Twelve neutrons in the 0j15/2 shell with a delta force: bounds on the lowest I = 17 level

Twelve neutrons occupy one j = 15/2 orbit, a finite basis of 16 states. In MeV,
H = −2 n₀ − 0.49 n₂ − 0.27 n₄ − 0.18 n₆ − 0.13 n₈ − 0.09 n₁₀ − 0.06 n₁₂ − 0.04 n₁₄,
where n_J counts the pairs of angular momentum J = 0, 2, …, 14. The pair energies are those of an attractive contact force, scaled and rounded. Bound E, the lowest of the two levels with total spin I = 17.

Bounds are rounded outwards (lower ones down, upper ones up), and the certificate's collected terms down. Gaps and percentages come from the printed numbers.

⟨H⟩ depends only on the mean n_J ≥ 0, so minimizing it under any conditions that every state obeys bounds E from below. There are 12·11/2 = 66 pairs, so E ≥ 66·(−2) = −132. Written as a sum over pairs, I² fixes X = 6 n₂ + 20 n₄ + 42 n₆ + 72 n₈ + 110 n₁₀ + 156 n₁₂ + 210 n₁₄ at I(I + 1) + 12·10·j(j + 1) = 306 + 7650 = 7956. These sum rules give −57.75, at n₀ = 984/35 and n₁₄ ≈ 37.89.

The square of the rank-k multipole operator (k = 2, …, 15) can't be negative. Recoupled into pairs, it is G_k = 12 + 2 Σ R_k(J) n_J ≥ 0, with R_k(J) = −16{15/2 15/2 J; 15/2 15/2 k} (a 6j symbol). The four holes form pairs too. In a channel of w = 2J + 1 states, reordering the operators counts h_J = n_J + w(1 − 2·12/16) ≥ 0 of them, so n₀ ≥ 1/2, n₂ ≥ 5/2, n₄ ≥ 9/2, n₆ ≥ 13/2, n₈ ≥ 17/2, n₁₀ ≥ 21/2, n₁₂ ≥ 25/2 and n₁₄ ≥ 29/2. With v particles unpaired (the seniority), the quasi-spin Casimir gives n₀ = (12 − v)(6 − v)/32. Only v = 4 occurs here, so n₀ = 1/2.

Of these 23 inequalities the minimum violates 14. Each step imposes the violated one that raises the bound most. Only the closest runners-up are named, and bounds come from the unrounded minima.
1. Imposing n₀ ≤ 1/2 gives E ≥ −16.42, at n₀ = 1/2, n₂ ≈ 28.43 and n₁₄ ≈ 37.07. In its place, G₁₅ (which was −44) would give −16.89, G₇ (which was −57) would give −23.58 and G₃ (which was −66) would give −25.24.
2. G₁₅ ≈ 12 − 2 n₀ − 1.3725 n₂ − 0.5635 n₄ − 0.1342 n₆ − 0.0175 n₈ − 0.0011 n₁₀ − 3×10⁻⁵ n₁₂ − 2×10⁻⁷ n₁₄ is −28.0 there. Imposing G₁₅ ≥ 0 gives E ≥ −9.93, at n₀ = 1/2, n₂ ≈ 5.27, n₆ ≈ 28.12 and n₁₄ ≈ 32.11. In its place, G₃ (which was −51) would give −11.12, G₅ (which was −43) would give −13.75 and G₁₂ (which was −11) would give −14.51.
3. G₄ = 12 + (529074 n₀ + 297882 n₂ − 57214 n₄ − 233478 n₆ − 82278 n₈ + 179010 n₁₀ + 85722 n₁₂ − 248430 n₁₄)/264537 is −36.0 there. Imposing G₄ ≥ 0 gives E ≥ −9.68, at n₀ = 1/2, n₂ ≈ 7.72, n₈ ≈ 22.28, n₁₀ ≈ 11.50 and n₁₄ ≈ 24.01. In its place, n₁₂ ≥ 25/2 would give −9.74.
4. Imposing n₄ ≥ 9/2 gives E ≥ −9.56, at n₀ = 1/2, n₂ ≈ 5.94, n₄ = 9/2, n₈ ≈ 17.05, n₁₀ ≈ 13.79 and n₁₄ ≈ 24.22. In its place, G₅ (which was −32) would give −9.60.
5. G₅ = 12 − (25194 n₀ + 9386 n₂ − 8758 n₄ − 7462 n₆ + 6738 n₈ + 4914 n₁₀ − 9438 n₁₂ + 11154 n₁₄)/12597 is −26.2 there. Imposing G₅ ≥ 0 gives E ≥ −9.50, at n₀ = 1/2, n₂ ≈ 5.69, n₄ = 9/2, n₆ ≈ 2.63, n₈ ≈ 17.24, n₁₂ ≈ 17.84 and n₁₄ ≈ 17.61. In its place, n₁₂ ≥ 25/2 would give −9.52.
6. G₃ = 12 − (881790 n₀ + 642694 n₂ + 194470 n₄ − 236642 n₆ − 400722 n₈ − 164970 n₁₀ + 294294 n₁₂ + 248430 n₁₄)/440895 is −4.03 there. Imposing G₃ ≥ 0 gives E ≥ −9.08, at n₀ = 1/2, n₂ ≈ 4.52, n₄ = 9/2, n₆ ≈ 1.48, n₈ ≈ 20.16, n₁₂ ≈ 18.35 and n₁₄ ≈ 16.49. In its place, n₁₀ ≥ 21/2 would give −9.48.
7. Imposing n₁₀ ≥ 21/2 gives E ≥ −9.07, at n₀ = 1/2, n₂ ≈ 4.00, n₄ = 9/2, n₆ ≈ 8.33, n₈ ≈ 7.57, n₁₀ = 21/2, n₁₂ ≈ 11.72 and n₁₄ ≈ 18.88. In its place, G₈ (which was −19) would give −9.07.
8. Imposing n₈ ≥ 17/2 gives E ≥ −9.05, at n₀ = 1/2, n₂ ≈ 4.078, n₄ = 9/2, n₆ ≈ 7.221, n₈ = 17/2, n₁₀ = 21/2, n₁₂ ≈ 12.515 and n₁₄ ≈ 18.185. In its place, n₁₂ ≥ 25/2 would give −9.05.
Now all 23 hold, and G₁₅ and G₄ are no longer tight. For a certificate, subtract the conditions with rounded multipliers, collect terms, and give all 66 pairs the lowest coefficient:
H ≥ H − 1.384 (1/2 − n₀) − 0.0284 h₄ − 0.05501 G₅ − 0.08475 G₃ − 0.03051 h₁₀ − 0.0243 h₈ − 0.001872 (X − 7956)
≥ 13.1792 − 0.3365 n₀ − 0.3368 n₂ − 0.3368 n₄ − 0.3367 n₆ − 0.3367 n₈ − 0.3367 n₁₀ − 0.3367 n₁₂ − 0.3367 n₁₄
≥ 13.1792 − 66·0.3368 ≥ −9.05.
Leaving out one group at a time, the linear program falls to −10.67 without seniority, to −9.21 without the odd-rank G_k and to −9.12 without the hole pairs, and can spare the even-rank G_k.

Trial states in this sector bound E from above. The best I = 17 vector in 11 determinants (10 ms), with n_J ≈ 0.50, 2.50, 5.12, 7.19, 9.03, 11.27, 13.64, 16.76, gives E ≤ −8.57. (A state of greatest G₂ does as well, to two decimals.) The best vector's excess of 0.48 MeV over −9.05 comes from the certificate's terms (multiplier times value in the unrounded state), led by 0.08475·2.83 for G₃ (50%), 0.05501·3.11 for G₅ (36%), 0.03051·0.769 for h₁₀ (5%), 0.0284·0.618 for h₄ (4%) and 0.0243·0.525 for h₈ (3%).

For O of the form a†a†a† (T1) or a†a†a (T2), the three-body terms of O†O + OO† ≥ 0 cancel, which leaves 40 matrix conditions on the n_J, of size ≤ 8. Step 8 violates eleven, above all T2 at rank 9/2. That one implies −101 n₀ − 48 n₂ + 65 n₄ + 57 n₆ − 23 n₈ − 13 n₁₀ + 97 n₁₂ − 79 n₁₄ ≥ 0, where step 8 has −97, and this cut alone gives −9.00. With all 40, a minimum (uncertified) has n_J ≈ 0.50, 3.63, 4.63, 7.00, 8.78, 10.65, 13.45, 17.36.
conditions | E ≥ | gap | time
sum rules | −57.75 | 2509% | <1 ms
linear program | −9.05 | 24% | 2 ms
+ T1 | −9.05 | 24% | 40 ms
+ T2 | −8.90 | 17% | 90 ms
Gaps to the upper bound are shares of the 1.96 MeV spread of the pair energies. So −8.90 ≤ E ≤ −8.57 MeV, with the lower bound from the T2 row, whose own certificate isn't printed.

Adding ⟨H⟩ ≤ −8.57 and extremizing each n_J encloses its mean in the true lowest state.
J | linear program | + T1, T2
0 | 0.50 to 0.50 | 0.50 to 0.50
2 | 2.50 to 4.13 | 2.50 to 3.69
4 | 4.50 to 6.75 | 4.50 to 6.26
6 | 6.50 to 8.76 | 6.50 to 8.41
8 | 8.50 to 11.41 | 8.50 to 10.76
10 | 10.50 to 14.25 | 10.50 to 13.33
12 | 12.50 to 17.63 | 12.65 to 16.24
14 | 14.50 to 18.23 | 14.97 to 17.59